Bottom of the lowest band, from local energies, in a centred rectangular lattice with plane group cm

A particle in the infinite continuum has H = −∇² + V, where

V = −3 C₁ + 2.5 C₂
C₁ = cos x sin y
C₂ = sin 2y

The coordinates are the phases bᵢ·r of the conventional cell's reciprocal basis, so ∇² = ∂x² + 1.5∂y², with energies in units of ħ²b₁²/2m. Reciprocal vectors G = (h, j) have integer entries with h + j even, and |G|² = h² + 1.5j². Bound the least energy E₀, which is measured from V's mean.

Bounds are rounded outwards (lower ones down, upper ones up). Percentages come from the printed numbers.

Term by term V ≥ −(3×1 + 2.5×1) = −5.5, and subdividing the cell proves V ≥ v = −4.81. To improve on E₀ ≥ −4.81, write H = (∇ + ∇S)†·(∇ + ∇S) + ε, with S real and periodic. Here ε = V + ∇²S − |∇S|² is the local energy of exp(−S). The first term is nonnegative and annihilates exp(−S), so min ε ≤ E₀ ≤ max ε (Barta).

Build S from C₁ and C₂. Each symmetrized wave C below has −∇²C = tC, so its coefficient in ∇Cᵢ·∇Cⱼ is that in CᵢCⱼ times (tᵢ + tⱼ − t)/2.

wave | t | size at most
C₁ | 2.5 | 1
C₂ | 6 | 1
C₃ = cos x cos y | 2.5 | 1
C₄ = cos 2x | 4 | 1
C₅ = cos 2y | 6 | 1
C₆ = cos 2x cos 2y | 10 | 1
C₇ = cos x cos 3y | 14.5 | 1
C₈ = cos 4y | 24 | 1

C₁² = 1/4 + (1/4) C₄ − (1/4) C₅ − (1/4) C₆, so |∇C₁|² = 5/8 + (1/8) C₄ + (1/8) C₅ + (5/8) C₆
C₁C₂ = (1/2) C₃ − (1/2) C₇, so ∇C₁·∇C₂ = (3/2) C₃ + (3/2) C₇
C₂² = 1/2 − (1/2) C₈, so |∇C₂|² = 3 + 3 C₈

For S = s₁C₁ + s₂C₂, ε has mean −0.625 s₁² − 3 s₂², and its terms include C₁ times −3 − 2.5 s₁ and C₂ times 2.5 − 6 s₂.

The coefficients −1.2 and 5/12 would make ∇²S cancel V. Tuned for a term-by-term estimate, S = −0.001 C₁ + 0.41 C₂ gives
ε = −0.504300625 − 2.9975 C₁ + 0.04 C₂ + 0.00123 C₃ − 0.000000125 C₄ − 0.000000125 C₅ − 0.000000625 C₆ + 0.00123 C₇ − 0.5043 C₈.
The waves add up to at most 3.545 in size, so E₀ ≥ −4.05.

Tuned for the true minimum, S = −0.49 C₁ + 0.29 C₂ gives
ε = −0.4023625 − 1.775 C₁ + 0.76 C₂ + 0.4263 C₃ − 0.0300125 C₄ − 0.0300125 C₅ − 0.1500625 C₆ + 0.4263 C₇ − 0.2523 C₈.
At (0, π/2), ε ≈ −2.28, and subdivision proves −2.34 ≤ ε ≤ 2.2 everywhere.

Since min ε is concave in S, it can be maximized numerically, and then proved by subdivision. The listed waves join S in order of their terms' sizes in the last ε above. The shortfall is measured from the upper end of −1.3625 ≤ E₀ ≤ −1.3624, which Ritz's method and a Schur complement give in 464 fully symmetric functions (the ground state is positive, so it has that symmetry).

waves in S | rounded coefficients of C₁, C₂ | E₀ ≥ | relative shortfall | time
C₁ and C₂ | −0.49, 0.29 | −2.34 | 72% | 15 ms
+ C₃, C₇ | −0.81, 0.25 | −1.81 | 33% | 24 ms
+ C₄, C₅, C₆, C₈ | −0.78, 0.30 | −1.63 | 20% | 37 ms
+ 8 more from the previous row's ε | −0.77, 0.37 | −1.51 | 11% | 0.1 s
+ 16 more from the previous row's ε | −0.83, 0.36 | −1.455 | 6.8% | 0.3 s

The dual of the first row minimizes the energy over densities subject only to the uncertainty relation ⟨−∇²⟩ ≥ (25/16) ⟨C₁⟩²/⟨5/8 + (1/8) C₄ + (1/8) C₅ + (5/8) C₆⟩ and those for other mixtures of C₁ and C₂. These means are uncertified:

mean of | relaxed density | ground state
C₁ | 0.59 | 0.49
C₂ | −0.56 | −0.41
−∇² | 0.85 | 1.1

Second-order perturbation theory gives −3²×(1/4)/2.5 − 2.5²×(1/2)/6 ≈ −1.421, which is provably too low, by about 4.3% of |E₀|.